Lower bounds from smaller clusters, for a biexciton with hole masses 10 and 5 and electron masses 1.5 and 1

Four point charges move in continuous three-dimensional space, with H = Σ pᵢ²/2mᵢ + Σᵢ<ⱼ qᵢqⱼ/rᵢⱼ and ħ = 1. Particles 1 to 4 have charges +1, +1, −1, −1 and masses 10, 5, 1.5, 1. E is the bottom of the spectrum, at zero total momentum. Labels such as 13 name groups of particles. Bound E by splitting H.

Bounds are rounded outwards (lower ones down, upper ones up), with the hydrogen molecules' inverse masses and each ν in the sums over pairs rounded down. Gaps, and percentages of them, come from the printed numbers.

If H is split into pieces, E is at least the sum of their ground energies. An attraction −g/r with kinetic energy νk²/2, where the momentum k is conjugate to the separation, has the ground energy −g²/(2ν). An isolated pair has ν = 1/mᵢ + 1/mⱼ:
attracting pairs | g | ν | energy alone
13 | 1 | 23/30 | −15/23
14 | 1 | 1.1 | −5/11
23 | 1 | 13/15 | −15/26
24 | 1 | 1.2 | −5/12

Drop the repulsions (12, 34) and divide each particle's kinetic energy equally among its attractions. Rounded down, the pairs get ν₁₃ = 0.3833; ν₁₄ = 0.55; ν₂₃ = 13/30; ν₂₄ = 0.6, so E ≥ −½[1/0.3833 + 1/0.55 + 1/(13/30) + 1/0.6] ≥ −4.2008. Better, particle 1 gives all to 13; 2 gives all to 23; 3 gives 0.57 to 13 and 0.43 to 23; 4 gives 0.5 to 14 and 0.5 to 24. Then ν₁₃ = 0.48; ν₁₄ = ν₂₄ = 0.5; ν₂₃ = 0.4866, and E ≥ −½[1/0.48 + 2 × 1/0.5 + 1/0.4866] ≥ −4.0693.

At zero total momentum p₁ can be eliminated, and any combination Σcₙpₙ with cⱼ − cᵢ = 1 (and c₁ = 0) is conjugate to the separation of i and j. A semidefinite program picks
k₁₃ = 0.365p₂ + p₃ + 0.199p₄, ν₁₃ = 0.562
k₁₄ = 0.242p₂ + 0.128p₃ + p₄, ν₁₄ = 0.701
k₂₃ = −0.446p₂ + 0.554p₃ − 0.155p₄, ν₂₃ = 0.601
k₂₄ = −0.297p₂ − 0.099p₃ + 0.703p₄, ν₂₄ = 0.728
To three decimals, Σνk² is 0.3p₂² + 0.765p₃² + 1.097p₄² + 0.2p₂·p₃ + 0.2p₂·p₄ + 0.199p₃·p₄, and twice the kinetic energy is 0.3p₂² + 0.767p₃² + 1.1p₄² + 0.2p₂·p₃ + 0.2p₂·p₄ + 0.2p₃·p₄. Unrounded, the latter minus the former is positive semidefinite. So E ≥ −½[1/0.562 + 1/0.701 + 1/0.601 + 1/0.728] ≥ −3.1218.

A triple can also keep part of a repulsion. Each takes a positive part of the kinetic form, which fixes its three ν (rounded here, with their shares of the isolated values; the rest of each is spent in triples that lack that pair). Its energy is at least inf (hφ)/φ for its Hamiltonian h and any φ > 0 (Barta). Here log φ is a polynomial of 255 terms in compactified distances, and Bernstein expansions verify the infimum. With optimized shares:
134: potential −0.43/r₁₃ − 0.5/r₁₄ + 0.5/r₃₄, with ν₁₃ = 0.2842 (37%), ν₁₄ = 0.3753 (34%), ν₃₄ = 0.2281 (14%). Its pair 14 alone would have −0.3331, and the triple is above −0.33618.
234: potential −0.41/r₂₃ − 0.47/r₂₄ + 0.5/r₃₄, with ν₂₃ = 0.3028 (35%), ν₂₄ = 0.3949 (33%), ν₃₄ = 0.0839 (5.0%). Its pair 24 alone would have −0.2797, and the triple is above −0.28211.
123: potential −0.57/r₁₃ − 0.59/r₂₃ + 0.61/r₁₂, with ν₁₃ = 0.4495 (59%), ν₂₃ = 0.4960 (57%), ν₁₂ = 0.0155 (5.2%). Its pair 13 alone would have −0.3614, and the triple is above −0.39717.
124: potential −0.5/r₁₄ − 0.53/r₂₄ + 0.39/r₁₂, with ν₁₄ = 0.6364 (58%), ν₂₄ = 0.6698 (56%), ν₁₂ = 0.0077 (2.6%). Its pair 24 alone would have −0.2097, and the triple is above −0.29288.
So E ≥ −0.33618 − 0.28211 − 0.39717 − 0.29288 ≥ −1.3084.

Alternatively, keep all six forces. At each distance R of its nuclei, a hydrogen molecule's electrons lie above the clamped curve W(R), which includes 1/R and is bounded below separately. Let −ε(s) be the resulting lower bound on the nuclear motion sk²/2 + W, so that ε(0) = 1.1746. Let 3 and 4 play the molecule's electrons, with an inverse mass of at least a = 0.6666, and keep only the relative motion of 1 and 2, whose inverse masses, rounded down, add up to ν = 0.3. Scaling gives s = ν/a ≥ 0.45, and E ≥ −ε/a = −1.0239/0.6666 ≥ −1.5361. Better, give a share θ of the whole potential to this molecule, with a = 0.6666, and the rest to a second, of opposite charges, in which 1 and 2 play the electrons, with inverse mass b = 0.1. What is left lets the nuclei vibrate with s = (0.3 − 2b)/a ≥ 0.15 and (1.6666 − 2a)/b ≥ 3.3. So E ≥ −1.0734θ²/a − 1.0118(1 − θ)²/b, whose maximum, near θ = 0.863, is at least −1.3892. The value ε = 1.0118 isn't set by the well, but is all that is proved about W beyond R = 170.

From above, 200 correlated Gaussians give E ≤ −1.1145, in ball arithmetic. Relative to that energy:
pieces | E ≥ | gap | seconds
pairs, equal shares | −4.2008 | 277% | –
pairs, tuned shares | −4.0693 | 265% | –
pairs, mixed momenta | −3.1218 | 180% | 0.03
triples | −1.3084 | 17% | 68
one hydrogen molecule | −1.5361 | 38% | –
two hydrogen molecules | −1.3892 | 25% | –
Thus −1.3084 ≤ E ≤ −1.1145, from the row for triples. Triples close 90% of the gap that pairs leave.

The rest is uncertified. The triples' own trial energies add up to −1.3004, so up to about 4.1% of their gap comes from bounding them, and the rest from the splitting. With the repulsions dropped, the best triples would give about −2.99. In the Gaussian state the repulsion is 0.549 (12) and 0.490 (34), or 52% of the pairs' gap of 2.0073. Each triple's mean in that state exceeds its bound. The last column is the loss, relative to |E|, of the best splitting without that triple and its copies.
triple | mean | excess, over all copies | loss without it
134 | −0.27364 | 0.06254 | 17%
234 | −0.21343 | 0.06868 | 15%
123 | −0.36975 | 0.02742 | 41%
124 | −0.25773 | 0.03515 | 21%

The relaxations' optimal ⟨1/r⟩, beside the Gaussian state's:
pairs | coupling | pairs' optimum | triples' optimum | Gaussians
12 | +1 | dropped | 0.51 | 0.549
13 | −1 | 1.78 | 1.0 | 1.05
14 | −1 | 1.43 | 0.77 | 0.686
23 | −1 | 1.66 | 0.88 | 0.811
24 | −1 | 1.37 | 0.76 | 0.723
34 | +1 | dropped | 0.31 | 0.490